Ground-state bootstrap of a loop of three Josephson junctions

Superconducting islands 1 and 2 and the ground, 0, are joined by the junctions 1–0 (two pairs at a time), 1–2 and 2–0 (area 0.75). A junction of the default area, 1, has capacitance C and Josephson energy 1, in units of e²/2C. H = 4nᵀc⁻¹n + V, where c is the capacitance matrix in units of C, nⱼ = −i ∂/∂φⱼ counts Cooper pairs, with no cut-off, and
  V = −0.75 cos φ₂ − cos 2φ₁ − cos(φ₁ − φ₂).
Bound the ground energy E₀ on both sides.

Bounds, including derived ones, are rounded outwards (lower ones down, upper ones up). Gaps and growth factors come from the printed numbers.

Here c = [2, −1; −1, 1.75], so the charging energy is 2.8n₁² + 3.2n₁n₂ + 3.2n₂². The ground state is invariant under (φ₁, φ₂) → (−φ₁, −φ₂). For an angle θ, write i[H, θ] = 2κm with [θ, m] = i, and V′ = i[m, V]. The stationarity of m sin tθ is the recursion 2κt⟨m cos tθ m⟩ = ⟨V′ sin tθ⟩ − ½κt³⟨cos tθ⟩. For instance, at t = 1:
  θ = 2φ₁: κ = 11.2, m = (7n₁ + 4n₂)/14, V′ = (3 sin φ₂ + 14 sin 2φ₁ + 3 sin(φ₁ − φ₂))/14
    ⟨m cos θ m⟩ = (70 − 784⟨cos 2φ₁⟩ + 15⟨cos(φ₁ + φ₂)⟩ − 15⟨cos(2φ₁ + φ₂)⟩ + 15⟨cos(2φ₁ − φ₂)⟩ − 70⟨cos 4φ₁⟩ − 15⟨cos(3φ₁ − φ₂)⟩)/3136
  θ = φ₁ − φ₂: κ = 2.8, m = (3n₁ − 4n₂)/7, V′ = (−3 sin φ₂ + 6 sin 2φ₁ + 7 sin(φ₁ − φ₂))/7
    ⟨m cos θ m⟩ = (35 + 15⟨cos φ₁⟩ + 30⟨cos(φ₁ + φ₂)⟩ − 98⟨cos(φ₁ − φ₂)⟩ − 15⟨cos(φ₁ − 2φ₂)⟩ − 30⟨cos(3φ₁ − φ₂)⟩ − 35⟨cos(2φ₁ − 2φ₂)⟩)/392
  θ = φ₂: κ = 3.2, m = 0.5n₁ + n₂, V′ = 0.75 sin φ₂ + sin 2φ₁ − 0.5 sin(φ₁ − φ₂)
    ⟨m cos θ m⟩ = (15 + 10⟨cos φ₁⟩ − 64⟨cos φ₂⟩ − 15⟨cos 2φ₂⟩ − 20⟨cos(2φ₁ + φ₂)⟩ + 20⟨cos(2φ₁ − φ₂)⟩ − 10⟨cos(φ₁ − 2φ₂)⟩)/256

For a real periodic F, H is the local energy ε = (H exp F)/exp F plus a positive form in the operators ∂ⱼ − ∂ⱼF. Take
  F = 0.19 cos φ₂ + 0.09 cos 2φ₁ + 0.27 cos(φ₁ − φ₂)
  ∂₁F = −0.18 sin 2φ₁ − 0.27 sin(φ₁ − φ₂)
  ∂₂F = −0.19 sin φ₂ + 0.27 sin(φ₁ − φ₂)
  ε = −0.20518 − 0.08208 cos φ₁ − 0.142 cos φ₂ + 0.008 cos 2φ₁ − 0.05832 cos(φ₁ + φ₂) − 0.244 cos(φ₁ − φ₂) + 0.05776 cos 2φ₂ + 0.05472 cos(2φ₁ + φ₂) − 0.05472 cos(2φ₁ − φ₂) + 0.08208 cos(φ₁ − 2φ₂) + 0.04536 cos 4φ₁ + 0.05832 cos(3φ₁ − φ₂) + 0.10206 cos(2φ₁ − 2φ₂)
A sum of squares proves ε ≥ −0.64, so E₀ ≥ −0.64. With more harmonics,
  F = 0.07 cos φ₁ + 0.19 cos φ₂ + 0.08 cos 2φ₁ + 0.31 cos(φ₁ − φ₂) − 0.01 cos(2φ₁ − 2φ₂)
  ε = −0.23556 + 0.0704 cos φ₁ − 0.16804 cos φ₂ − 0.09714 cos 2φ₁ − 0.03824 cos(φ₁ + φ₂) − 0.13592 cos(φ₁ − φ₂) + 0.0616 cos 2φ₂ + 0.03136 cos 3φ₁ + 0.04864 cos(2φ₁ + φ₂) − 0.01652 cos(2φ₁ − φ₂) + 0.09592 cos(φ₁ − 2φ₂) + 0.03584 cos 4φ₁ + 0.05952 cos(3φ₁ − φ₂) + 0.02254 cos(2φ₁ − 2φ₂) − 0.00168 cos(3φ₁ − 2φ₂) − 0.00608 cos(2φ₁ − 3φ₂) − 0.00384 cos(4φ₁ − 2φ₂) − 0.01736 cos(3φ₁ − 3φ₂) + 0.00056 cos(4φ₁ − 4φ₂)
Now ε ≥ −0.51, so E₀ ≥ −0.51.

At level L, an operator O combines products of up to L of V's exponentials, and of up to L − 1 with one nⱼ. Every state has ⟨O†O⟩ ≥ 0, and the ground state is stationary and has ⟨O†[H, O]⟩ ≥ 0 too. The least and greatest ⟨H⟩ that they allow bound E₀, by exactly checked semidefinite duals. The gap is from the lower bound to the best trial energy, relative to the energy gained from V, −E₀ ≈ 0.307.

L | operators | lower, from ⟨O†O⟩ alone | lower | upper | gap | seconds
1 | 9 | −0.670 | −0.405 | none | 0.32 | 0.08
2 | 39 | −0.3127 | −0.30772 | 1.790 | 9.0×10⁻⁴ | 0.7
3 | 103 | −0.307484 | −0.307442296 | 0.715 | 1.6×10⁻⁸ | 17

Trial states give E₀ ≤ −0.143 (a product state) and E₀ ≤ −0.307442291 (all |nⱼ| ≤ 15). The bootstrap's upper bound can't pass about 0.16, the ground energy with n shifted by (0.5, 0), whose commutators are the same. With constraints left out at level 2:

restriction | lower | distance from the best trial energy grows by
no exponential multiplies an nⱼ | −0.3141 | ×24
only multiples of one term's angle | −0.3170 | ×34
⟨O†[H, O]⟩ ≥ 0 only at level 1, stationarity kept | −0.3116 | ×15
no new operator uses 2φ₁ | −0.3139 | ×23
no new operator uses φ₂ | −0.321 | ×49

The constraints bound other means too. The last two columns are uncertified.

mean of | certified at level 2, with ⟨H⟩ ≤ the trial energy | an optimum of ⟨O†O⟩ ≥ 0 at level 1 | product state
cos 2φ₁ | [0.0926, 0.0965] | 0.26 | 0.093
cos(φ₁ − φ₂) | [0.331, 0.343] | 0.51 | 0.030
cos φ₂ | [0.2382, 0.2480] | 0.47 | 0.26
n₁² | [0.0759, 0.0807] | 0.11 | 0.023
n₁n₂ | [−0.0586, −0.0550] | −0.064 | 0 within 10⁻⁴
n₂² | [0.0822, 0.0864] | 0.11 | 0.034

O = −0.3 sin φ₂ − sin(φ₁ − φ₂) has zero mean, ⟨O[H, O]⟩ ≤ 1.523 and ⟨O²⟩ ≥ 0.492, so E₁ − E₀ ≤ 3.096 (diagonalization gives 2.209). Second-order perturbation theory gives −0.31110, which is provably too low.